A ferromagnet with one antiferromagnetic bond on a graph of eight sites and twelve bonds

For spins ½, Dᵢⱼ = 1/4 − Sᵢ·Sⱼ projects a pair on its singlet. Up to which K is the polarized state, of energy 0, a ground state?
  (a) H = 3D₁₂ + D₁₃ + D₁₄ + 3D₂₅ + D₃₄ + D₃₅ + 3D₄₆ + D₅₇ + D₅₈ + 3D₆₈ + D₇₈ − K·D₄₇
  (b) H = D₁₃ + D₁₄ + 3D₂₅ + D₃₄ + 3D₃₅ + 3D₄₆ + 3D₄₇ + D₅₇ + D₅₈ + 3D₆₈ + D₇₈ − K·D₁₂
  (c) H = D₁₂ + D₁₃ + D₁₄ + D₂₅ + D₃₄ + D₃₅ + D₄₆ + D₄₇ + D₅₇ + D₅₈ + D₆₈ − K·D₇₈
  (d) H = 2D₁₂ + 4D₁₃ + D₂₅ + D₃₄ + D₃₅ + D₄₆ + D₄₇ + D₅₇ + D₅₈ + 2D₆₈ + 4D₇₈ − K·D₁₄

Bounds are rounded outwards (lower ones down, upper ones up).

(a) By the octopus inequality of Caputo, Liggett and Richthammer, a star of positive couplings obeys Σᵢ JᵢDₖᵢ ≥ Σ JᵢJⱼDᵢⱼ/ΣJ, summed over the pairs of its ends, just as a star of conductances equals a mesh. Remove sites 2, 6, 1, 3, 5 and 8 in turn:
  3D₁₂ + 3D₂₅ ≥ (3/2)D₁₅
  3D₄₆ + 3D₆₈ ≥ (3/2)D₄₈
  D₁₃ + D₁₄ + (3/2)D₁₅ ≥ (2/7)D₃₄ + (3/7)D₃₅ + (3/7)D₄₅, making (9/7)D₃₄ and (10/7)D₃₅
  (9/7)D₃₄ + (10/7)D₃₅ ≥ (90/133)D₄₅, making (21/19)D₄₅
  (21/19)D₄₅ + D₅₇ + D₅₈ ≥ (21/59)D₄₇ + (21/59)D₄₈ + (19/59)D₇₈, making (219/118)D₄₈ and (78/59)D₇₈
  (219/118)D₄₈ + (78/59)D₇₈ ≥ (5694/7375)D₄₇, making (141/125)D₄₇
So H ≥ (141/125 − K)D₄₇, whatever the number of flipped spins.

One flipped spin with amplitudes cᵢ has 2⟨ψ|Dᵢⱼ|ψ⟩ = (cᵢ − cⱼ)². Take the network's voltages, in reverse order: c₄ = 125, c₇ = 0,
  c₈ = (52c₇ + 73c₄)/125 = 73
  c₅ = (19c₇ + 19c₈ + 21c₄)/59 = 68
  c₃ = (9c₄ + 10c₅)/19 = 95
  c₁ = (2c₃ + 2c₄ + 3c₅)/7 = 92
  c₆ = (c₄ + c₈)/2 = 99
  c₂ = (c₁ + c₅)/2 = 80
Then 2⟨ψ|H|ψ⟩ = 3·12² + 3² + 33² + 3·12² + 30² + 27² + 3·26² + 68² + 5² + 3·26² + 73² − 125²K = 17625 − 15625K. The threshold is exactly K = 141/125 = 1.128.

Subtracting the mean of c leaves this unchanged, and makes the squared norm 59268 − 632²/8 = 9340. At K = 2, then, the ground-state energy is at least 141/125 − 2 = −0.872 and at most (17625 − 31250)/(2·9340) = −2725/3736 ≤ −0.7293. Numerically (uncertified) it is −0.755.

(b) Remove sites 6, 3, 7, 8, 4 and 5 in turn:
  3D₄₆ + 3D₆₈ ≥ (3/2)D₄₈
  D₁₃ + D₃₄ + 3D₃₅ ≥ (1/5)D₁₄ + (3/5)D₁₅ + (3/5)D₄₅, making (6/5)D₁₄
  3D₄₇ + D₅₇ + D₇₈ ≥ (3/5)D₄₅ + (3/5)D₄₈ + (1/5)D₅₈, making (6/5)D₄₅, (21/10)D₄₈ and (6/5)D₅₈
  (21/10)D₄₈ + (6/5)D₅₈ ≥ (42/55)D₄₅, making (108/55)D₄₅
  (6/5)D₁₄ + (108/55)D₄₅ ≥ (108/145)D₁₅, making (39/29)D₁₅
  (39/29)D₁₅ + 3D₂₅ ≥ (13/14)D₁₂
So H ≥ (13/14 − K)D₁₂.

The voltages are c₁ = 42, c₂ = 0,
  c₅ = (29c₂ + 13c₁)/42 = 13
  c₄ = (11c₁ + 18c₅)/29 = 24
  c₈ = (4c₅ + 7c₄)/11 = 20
  c₇ = (3c₄ + c₅ + c₈)/5 = 21
  c₃ = (c₁ + c₄ + 3c₅)/5 = 21
  c₆ = (c₄ + c₈)/2 = 22
Then 2⟨ψ|H|ψ⟩ = 21² + 18² + 3·13² + 3² + 3·8² + 3·2² + 3·3² + 8² + 7² + 3·2² + 1² − 42²K = 1638 − 1764K. The threshold is exactly K = 13/14 ≈ 0.9286.

The squared norm becomes 4275 − 163²/8 = 7631/8. At K = 1, then, the ground-state energy is at least 13/14 − 1 = −1/14 ≥ −0.0715 and at most (1638 − 1764)/(2·(7631/8)) = −504/7631 ≤ −0.0660. Numerically it is −0.0662.

(c) Remove sites 2, 6, 1, 3, 4 and 5 in turn:
  D₁₂ + D₂₅ ≥ (1/2)D₁₅
  D₄₆ + D₆₈ ≥ (1/2)D₄₈
  D₁₃ + D₁₄ + (1/2)D₁₅ ≥ (2/5)D₃₄ + (1/5)D₃₅ + (1/5)D₄₅, making (7/5)D₃₄ and (6/5)D₃₅
  (7/5)D₃₄ + (6/5)D₃₅ ≥ (42/65)D₄₅, making (11/13)D₄₅
  (11/13)D₄₅ + D₄₇ + (1/2)D₄₈ ≥ (22/61)D₅₇ + (11/61)D₅₈ + (13/61)D₇₈, making (83/61)D₅₇ and (72/61)D₅₈
  (83/61)D₅₇ + (72/61)D₅₈ ≥ (5976/9455)D₇₈, making (131/155)D₇₈
So H ≥ (131/155 − K)D₇₈.

The voltages are c₇ = 155, c₈ = 0,
  c₅ = (83c₇ + 72c₈)/155 = 83
  c₄ = (26c₇ + 13c₈ + 22c₅)/61 = 96
  c₃ = (7c₄ + 6c₅)/13 = 90
  c₁ = (2c₃ + 2c₄ + c₅)/5 = 91
  c₆ = (c₄ + c₈)/2 = 48
  c₂ = (c₁ + c₅)/2 = 87
Then 2⟨ψ|H|ψ⟩ = 4² + 1² + 5² + 4² + 6² + 7² + 48² + 59² + 72² + 83² + 48² − 155²K = 20305 − 24025K. The threshold is exactly K = 131/155 ≈ 0.8452.

The squared norm becomes 66384 − 650²/8 = 27143/2. At K = 1, then, the ground-state energy is at least 131/155 − 1 = −24/155 ≥ −0.1549 and at most (20305 − 24025)/(2·(27143/2)) ≤ −0.1370. Numerically it is −0.139.

(d) Remove sites 2, 6, 3, 7, 8 and 5 in turn:
  2D₁₂ + D₂₅ ≥ (2/3)D₁₅
  D₄₆ + 2D₆₈ ≥ (2/3)D₄₈
  4D₁₃ + D₃₄ + D₃₅ ≥ (2/3)D₁₄ + (2/3)D₁₅ + (1/6)D₄₅, making (4/3)D₁₅
  D₄₇ + D₅₇ + 4D₇₈ ≥ (1/6)D₄₅ + (2/3)D₄₈ + (2/3)D₅₈, making (1/3)D₄₅, (4/3)D₄₈ and (5/3)D₅₈
  (4/3)D₄₈ + (5/3)D₅₈ ≥ (20/27)D₄₅, making (29/27)D₄₅
  (4/3)D₁₅ + (29/27)D₄₅ ≥ (116/195)D₁₄, making (82/65)D₁₄
So H ≥ (82/65 − K)D₁₄.

The voltages are c₁ = 195, c₄ = 0,
  c₅ = (36c₁ + 29c₄)/65 = 108
  c₈ = (5c₅ + 4c₄)/9 = 60
  c₇ = (c₄ + c₅ + 4c₈)/6 = 58
  c₃ = (4c₁ + c₄ + c₅)/6 = 148
  c₆ = (c₄ + 2c₈)/3 = 40
  c₂ = (2c₁ + c₅)/3 = 166
Then 2⟨ψ|H|ψ⟩ = 2·29² + 4·47² + 58² + 148² + 40² + 40² + 58² + 50² + 48² + 2·20² + 4·2² − 195²K = 47970 − 38025K. The threshold is exactly K = 82/65 ≈ 1.2615.

The squared norm becomes 107713 − 775²/8 = 261079/8. At K = 2, then, the ground-state energy is at least 82/65 − 2 = −48/65 ≥ −0.7385 and at most (47970 − 76050)/(2·(261079/8)) ≤ −0.4302. Numerically it is −0.498.